Pairing of 14 active protons in the orbits above ⁷⁸Ni: quasi-spin bounds

Above a frozen core, the model keeps four levels (f5/2, p3/2, p1/2, g9/2) at ε = 0, 1.1, 2.5, 4 MeV, with room for Ω = 3, 2, 1, 5 time-reversed pairs. All 14 protons are paired (seniority 0). With p_j pairs in level j, and S₊ = Σ S_j₊ creating a pair in any state,
H = 2.2 p₂ + 5 p₃ + 8 p₄ − G S₊S₋, G = 1 MeV.
Bound the lowest energy E in this sector.

Bounds are rounded outwards (lower ones down, upper ones up), and the terms that go into them to the safe side. Gaps come from the printed numbers, unless stated otherwise.

The levels are quasi-spins 3/2, 1, 1/2, 5/2, with S_j₊S_j₋ = p_j(Ω_j − p_j + 1). The Fermi sea p = (3, 2, 1, 1) gives E ≤ 17.4 − 1·(3·1 + 2·1 + 1·1 + 1·5) = 6.4. The total quasi-spin is ≤ 11/2, so its Casimir gives S₊S₋ ≤ 7·5 = 35 and E ≥ 17.4 − 1·35 = −17.6. The state φ that attains 35 fills each level to 7/11, and has energy (7/11)·49.4 − 35 ≤ −3.56.

Cauchy–Schwarz. Here the hole ordering S₊S₋ = S₋S₊ + 3 does better. With weights w = 0.23, 0.19, 0.13, 0.45 of sum 1, S₋S₊ ≤ Σ S_j₋S_j₊/w_j, so H ≥ Σ f_j(p_j) − 3 with convex f_j:
f₁ = −(1/0.23)(p + 1)(3 − p), increments −4.35, 4.35, 13.04
f₂ = 2.2 p − (1/0.19)(p + 1)(2 − p), increments 2.20, 12.73
f₃ = 5 p − (1/0.13)(p + 1)(1 − p), increments 12.69
f₄ = 8 p − (1/0.45)(p + 1)(5 − p), increments 1.33, 5.78, 10.22, 14.67, 19.11
The 7 smallest increments end at 12.69 (next: 12.73) and give p = (2, 1, 1, 3), so E ≥ −13.044 − 8.327 + 5 + 6.222 − 3 ≥ −13.15.

Schur complement. The state φ draws 7 of 11 places without replacement, so its energy variance is (7·4/10)·[354.68/11 − (49.4/11)²] ≤ 33.812. Orthogonal to φ the quasi-spin is ≤ 9/2, so S₊S₋ ≤ 6·4 and H ≥ 17.4 − 1·24 = −6.6. With φ's energy rounded down, the lower root of (−3.564 − E)(−6.6 − E) = 33.812 gives E ≥ −11.10.

Barta. No off-diagonal element of H is positive, so E is at least the least local energy Hψ/ψ of any ψ > 0. With the amplitude Π x_j^p_j on each placement of the 7 pairs, Hψ/ψ = Σ 2ε_j p_j − G[7 + (Σ p_j/x_j)(Σ (Ω_j − p_j) x_j)]. For x = 1, 0.863, 0.711, 0.513, the five lowest of the 20 fillings p and the highest are
(3, 2, 1, 1): 17.4 − 1·(7 + 8.674·2.052) ≥ −7.40
(2, 0, 0, 5): 40 − 1·(7 + 11.747·3.437) ≥ −7.38
(0, 2, 0, 5): 44.4 − 1·(7 + 12.0641·3.711) ≥ −7.37
(0, 1, 1, 5): 47.2 − 1·(7 + 12.312·3.863) ≥ −7.37
(1, 1, 0, 5): 42.2 − 1·(7 + 11.9054·3.574) ≥ −7.35
(1, 2, 1, 3): 33.4 − 1·(7 + 10.572·3.026) ≥ −5.60
So E ≥ −7.40.

Two-level pieces. Write H as a sum of three pieces, each with one step of the spectrum and a share of G, so that E is at least the sum of their minima. With q pairs above level k, a piece is tridiagonal in q, for two quasi-spins that Perron–Frobenius makes maximal.
k | piece | quasi-spins | q | lowest ≥
1 | 2.2 q − 0.21 S₊S₋ | 3/2, 4 | 4 to 7 | 2.908
2 | 2.8 q − 0.37 S₊S₋ | 5/2, 3 | 2 to 6 | −3.548
3 | 3 q − 0.42 S₊S₋ | 3, 5/2 | 1 to 5 | −6.523
Piece 1 has diagonal (3.97, 5.96, 8.79, 12.46) and off-diagonal −0.21·(√60, √72, √42). Shifted by −2.908, its pivots are 1.06, 0.560, 0.217, 1.0 > 0.
Piece 2 has diagonal (0.05, 1, 3.43, 7.34, 12.73) and off-diagonal −0.37·(√60, √96, √90, √48). Shifted by 3.548, its pivots are 3.60, 2.27, 1.18, 0.409, 0.21 > 0.
Piece 3 has diagonal (−1.62, −1.56, 0.18, 3.6, 8.7) and off-diagonal −0.42·(√48, √90, √96, √60). Shifted by 6.523, its pivots are 4.90, 3.24, 1.80, 0.699, 0.091 > 0.
Summing all three, E ≥ −7.17.

The projected BCS state (S₁₊ + 0.84 S₂₊ + 0.65 S₃₊ + 0.48 S₄₊)⁷|0⟩/7! has a squared norm of about 2.01, the t⁷ coefficient of (1 + t)³ (1 + 0.7056 t)² (1 + 0.4225 t) (1 + 0.2304 t)⁵. It has ⟨p⟩ ≈ 2.46, 1.52, 0.642, 2.38 and, from unrounded values, Σ 2ε_j⟨p_j⟩ ≤ 25.57888 and ⟨S₊S₋⟩ ≥ 32.11028, so E ≤ 25.57888 − 1·32.11028 ≤ −6.5314. Barta's least and greatest local energies Hψ/ψ for a converged ψ > 0 (20 components, 20 ms) give −6.5368 ≤ E ≤ −6.5367, with ⟨p⟩ ≈ 2.46, 1.51, 0.641, 2.39. That upper bound is a gain of 12.9367 MeV on the sea, of which this projected state misses 0.041%.

The column G = 1 gives the gap from each lower bound above to −6.5367, as a share of that gain. The other two use their own gains, and retuned, unrounded bounds.
method | G = 0.25 | G = 1 | G = 4 | time
Casimir | 723% | 86% | 16% | <1 ms
Cauchy–Schwarz | 8.9% | 51% | 41% | 30 ms
Schur | 683% | 35% | 0.39% | <1 ms
Barta | 68% | 6.7% | 0.34% | 20 ms
two-level pieces | 61% | 4.9% | 0.22% | 30 ms